³³P in the d5/2–s1/2–d3/2 shell model with a Gaussian force

³³P is modelled as seven protons and ten neutrons outside an inert ¹⁶O core, in the finite basis of the orbits 0d5/2, 1s1/2 and 0d3/2 at ε = 0, 0.9 and 5.1 MeV. They interact only through the force v exp(−r₁₂²/(0.6 b)²), for oscillator orbitals of length b, with v = −60, −60, 12 and 12 MeV in triplet-even, singlet-even, triplet-odd and singlet-odd states. Bound the ground-state energy E, the lowest of 6,457 levels.

Bounds are rounded outwards (lower ones down, upper ones up). Gaps come from the printed numbers, and each set of other percentages is rounded to sum to 100%, counting any unlisted rest.

Diagonal elements of the interaction V, in MeV:
d5/2–d5/2, J = 0…5: −1.99, −1.05, −0.47, −0.71, −0.23, −1.36
d5/2–s1/2, J = 2, 3: −0.43, −1.19 (T = 0) and −0.68, 0.09 (T = 1)
d5/2–d3/2, J = 1…4: −2.49, −1.13, −0.60, −1.36 (T = 0) and 0.15, −0.18, 0.06, −1.08 (T = 1)
s1/2–s1/2, J = 0, 1: −1.68, −1.68
s1/2–d3/2, J = 1, 2: −1.19, −0.68 (T = 0) and 0.09, −0.43 (T = 1)
d3/2–d3/2, J = 0…3: −1.27, −0.85, −0.27, −1.13
Between J = 0 pairs in d5/2, s1/2, d3/2, V ≈ [−1.99, −0.66, −1.75; −0.66, −1.68, −0.54; −1.75, −0.54, −1.27].

Average over all determinants of protons (d5/2)⁶ (s1/2)¹, neutrons (d5/2)⁶ (s1/2)² (d3/2)². Pair counts times means of the unrounded V, isospin 0 then 1, are 21·(−1.1006) + 45·(−0.4263) for d5/2–d5/2, 9·(−0.8729) + 27·(−0.2342) for d5/2–s1/2, 6·(−1.2328) + 18·(−0.4065) for d5/2–d3/2, 1.5·(−1.6831) + 1.5·(−1.6831) for s1/2–s1/2, 1·(−0.8729) + 5·(−0.2342) for s1/2–d3/2 and 1·(−0.4395) for d3/2–d3/2. With Σε = 12.9, this centroid gives E ≤ −65.82.

H is the sum over 136 pairs of V + (ε₁ + ε₂)/16, whose lowest eigenvalues, with their (J, T), are at least −3.556 (0, 1), −3.543 (1, 0), −1.845 (3, 0) and −1.733 (2, 1). So E ≥ 136·(−3.556) ≥ −483.62. By Sasaki's bound one pair state holds at most (17 − 1)/2 = 8 pairs, so filling the multiplets gives E ≥ 24·(−3.556) + 24·(−3.543) + 56·(−1.845) + 32·(−1.733) ≥ −329.16.

Minimizing ⟨H⟩ over two-body density matrices that obey necessary conditions gives a lower bound. Coupled to good angular momentum, the matrix has 63 entries, with ⟨T²⟩ ≥ 15/4. D, Q and G require ⟨O†O⟩ ≥ 0 for O = aa, a†a† and a†a, and T1 and T2 require ⟨O†O + OO†⟩ ≥ 0 for a†a†a† and a†a†a, in blocks labelled by the rank and isospin of O. Where a row's optimum clearly violates a block not yet imposed, one is named. The last row gives up isospin averaging, to fix exactly Z = 7 valence protons.
conditions | blocks, largest size | E ≥ | gap | violated eigenvalue | time
D | 10, 5 | −483.58 | 13420% | G(1, 0): −12 | 30 ms
DQ | 20, 5 | −118.41 | 1602% | G(1, 0): −2.4 | 50 ms
DG | 22, 8 | −75.03 | 198% | Q(0, 1): −0.15 | 80 ms
DQG | 32, 8 | −73.26 | 141% | T2(3/2, 1/2): −0.10 | 90 ms
+T1 | 45, 22 | −72.92 | 130% | T2(5/2, 1/2): −0.052 | 0.2 s
+T2 | 60, 66 | −71.93 | 98% | – | 1 s
+sharp Z | 64, 130 | −70.25 | 43% | – | 17 s
From above, Hartree–Fock (0.1 s) gives −66.96 and diagonalization (6,457 states, 1 s) gives −68.91. So −70.25 ≤ E ≤ −68.91 MeV, with the lower bound from the +sharp Z row, whose own certificate isn't printed. Gaps to that upper bound are shares of 3.09 MeV, the trial state's gain below the centroid.

In the trial state, the DQG certificate's squares make up its gap of 4.35 MeV (G 72%, Q 23%, D 5%). Of its 12 G blocks, these matter most. Listed, from unrounded values, are the lowest eigenvalue at the DQ optimum, the MeV lost if the block is dropped, its squares' value in the trial state, and the main transitions in its leading square.
block | eigenvalue | loss | value | transitions
(1, 0) | −2.41 | 6.9 | 0.53 | 57% d3/2→d5/2, 34% d5/2→d5/2, 5% s1/2→s1/2
(2, 0) | −1.52 | 1.5 | 0.93 | 63% d3/2→d5/2, 21% d3/2→s1/2, 6% d3/2→d3/2
(3, 0) | −2.41 | 1.2 | 0.50 | 59% d5/2→d5/2, 23% d3/2→d5/2, 15% d3/2→d3/2
(1, 1) | −0.48 | 0.58 | 1.17 | 57% d3/2→d5/2, 18% d5/2→d5/2, 15% s1/2→s1/2
(4, 0) | −1.52 | 0.0051 | 0.02 | 86% d3/2→d5/2, 12% d5/2→d3/2

The orbits' occupations (uncertified), and the number of pairs in the fullest J = 0 isotriplet, with I the total spin:
optimum | d5/2 | s1/2 | d3/2 | pairs | ⟨I²⟩
DQ | 9.62 | 3.24 | 4.14 | 21.91 | −179.5
DQG | 10.87 | 3.53 | 2.60 | 3.23 | 0.02
+T1 | 10.86 | 3.48 | 2.66 | 3.23 | 0.03
+T2 | 11.12 | 3.59 | 2.30 | 3.13 | 0.9
Hartree–Fock | 11.31 | 3.55 | 2.14 | 2.66 | 9.4
diagonalization | 11.52 | 3.06 | 2.41 | 2.95 | 0.8

Neighbouring nuclei, with the same H, have these two lower bounds and upper bound:
nucleus | DQG | +T2, proton number fixed exactly | E ≤
³¹P | −65.40 | −63.12 | −61.41
³²P | −69.80 | −66.87 | −64.47
³³P | −73.26 | −70.25 | −68.91
³⁴P | −75.53 | −72.10 | −71.17
Removing a neutron from ³³P changes E by 2.04 to 5.78 MeV. E(³²P) + E(³⁴P) − 2E(³³P) is between −1.15 and 4.86, which leaves its sign open.